Bazley's projection for a perturbed Coulomb problem in three dimensions

(a) A particle in three dimensions has H = −∇² + V with V = V₀ + P, V₀ = −4/r and P = 3r/(2(r + 1)) (ħ²/2m = 1). E₀ is its lowest energy. Bound E₀ from below using only matrix elements of 1/P.
(b) As in (a), with P = 3r/(2(r + 2)).

Bounds are rounded outwards (lower ones down, upper ones up). Gaps and percentages come from the rounded numbers as printed.

(a) The ground state has no node, so work among radial states. Here ∇²ψ = ψ″ + 2ψ′/r, with weight r².

With V₀ alone the levels are eₙ = −4/(n + 1)², so E₀ ≥ −4. As P > 0, Cauchy–Schwarz gives P ≥ Σ|φᵢ⟩(M⁻¹)ᵢⱼ⟨φⱼ| over the first few eigenfunctions, with Mᵢⱼ = (φᵢ, φⱼ/P). This leaves all other levels unmoved. Here 1/P = 2/3 + 2/(3r). In units of ‖φ₀‖², the weighted integral of rⁿe^(−kr) is 32(n + 2)!/k^(n + 3).

Start with φ₀ = e^(−2r):
  M₀₀ = ∫(2/(3r) + 2/3)e^(−4r) = 4/3 + 2/3 = 2
The lowest level moves to −4 + 1/2 = −7/2, which is under e₁ = −1 and so bounds E₀.

Add φ₁ = (1 − r)e^(−r), of energy −1 and squared norm 8:
  M₀₁ = ∫(2/(3r) − 2r/3)e^(−3r) = 64/27 − 128/81 = 64/81
  M₁₁ = ∫(2/(3r) − 2/3 − 2r/3 + 2r²/3)e^(−2r) = 16/3 − 16/3 − 8 + 16 = 8
On this span the operator is diag(e) + M⁻¹diag(‖φ‖²) = [[−43879/12610, −2592/6305], [−324/6305, 256/6305]]. Its characteristic equation 12610E² + 43367E − 2048 = 0 has no root below −3.486, which is under e₂ = −4/9 and so bounds E₀.

Upper bound. Take ψ = (1 + r)φ with φ = e^(−8r/3), where the prefactor cancels the denominator of P. Averaging over the normalized φ², ⟨rⁿ⁺¹⟩/⟨rⁿ⟩ = 3(n + 3)/16, so ⟨1/r⟩ = 8/3, ⟨r⟩ = 9/16 and ⟨r²⟩ = 27/64. Then
  norm = ⟨r² + 2r + 1⟩ = 27/64 + 9/8 + 1 = 163/64
  kinetic = ⟨64r²/9 + 80r/9 + 25/9⟩ = 3 + 5 + 25/9 = 97/9
  potential = ⟨3r²/2 − 5r/2 − 8 − 4/r⟩ = 81/128 − 45/32 − 8 − 32/3 = −7465/384
and E₀ ≤ (97/9 − 7465/384)/(163/64) = −9979/2934 < −3.401.

So −3.486 ≤ E₀ ≤ −3.401, a gap of 14% of the shift that P causes (0.588). Numerically (uncertified) E₀ ≈ −3.4120. On the same scale the lower bounds −4.000, −3.500 and −3.486 miss it by 100%, 15% and 13%, and the upper by 1.9%.

(b) With V₀ alone the levels are eₙ = −4/(n + 1)², so E₀ ≥ −4. Here 1/P = 2/3 + 4/(3r).

Start with φ₀ = e^(−2r):
  M₀₀ = ∫(4/(3r) + 2/3)e^(−4r) = 8/3 + 2/3 = 10/3
The lowest level moves to −4 + 3/10 = −37/10, which is under e₁ = −1 and so bounds E₀.

Add φ₁ = (1 − r)e^(−r), of energy −1 and squared norm 8:
  M₀₁ = ∫(4/(3r) − 2/3 − 2r/3)e^(−3r) = 128/27 − 128/81 − 128/81 = 128/81
  M₁₁ = ∫(4/(3r) − 2 + 2r²/3)e^(−2r) = 32/3 − 16 + 16 = 32/3
On this span the operator is diag(e) + M⁻¹diag(‖φ‖²) = [[−24925/6778, −1296/3389], [−162/3389, −2621/13556]]. Its characteristic equation 27112E² + 104942E + 18781 = 0 has no root below −3.683, which is under e₂ = −4/9 and so bounds E₀.

Upper bound. Take ψ = (2 + r)φ with φ = e^(−5r/2), where the prefactor cancels the denominator of P. Averaging over the normalized φ², ⟨rⁿ⁺¹⟩/⟨rⁿ⟩ = (n + 3)/5, so ⟨1/r⟩ = 5/2, ⟨r⟩ = 3/5 and ⟨r²⟩ = 12/25. Then
  norm = ⟨r² + 4r + 4⟩ = 12/25 + 12/5 + 4 = 172/25
  kinetic = ⟨25r²/4 + 20r + 16⟩ = 3 + 12 + 16 = 31
  potential = ⟨3r²/2 − r − 16 − 16/r⟩ = 18/25 − 3/5 − 16 − 40 = −1397/25
and E₀ ≤ (31 − 1397/25)/(172/25) = −311/86 < −3.616.

So −3.683 ≤ E₀ ≤ −3.616, a gap of 18% of the shift that P causes (0.380). Numerically (uncertified) E₀ ≈ −3.6204. On the same scale the lower bounds −4.000, −3.700 and −3.683 miss it by 100%, 21% and 16%, and the upper by 1.2%.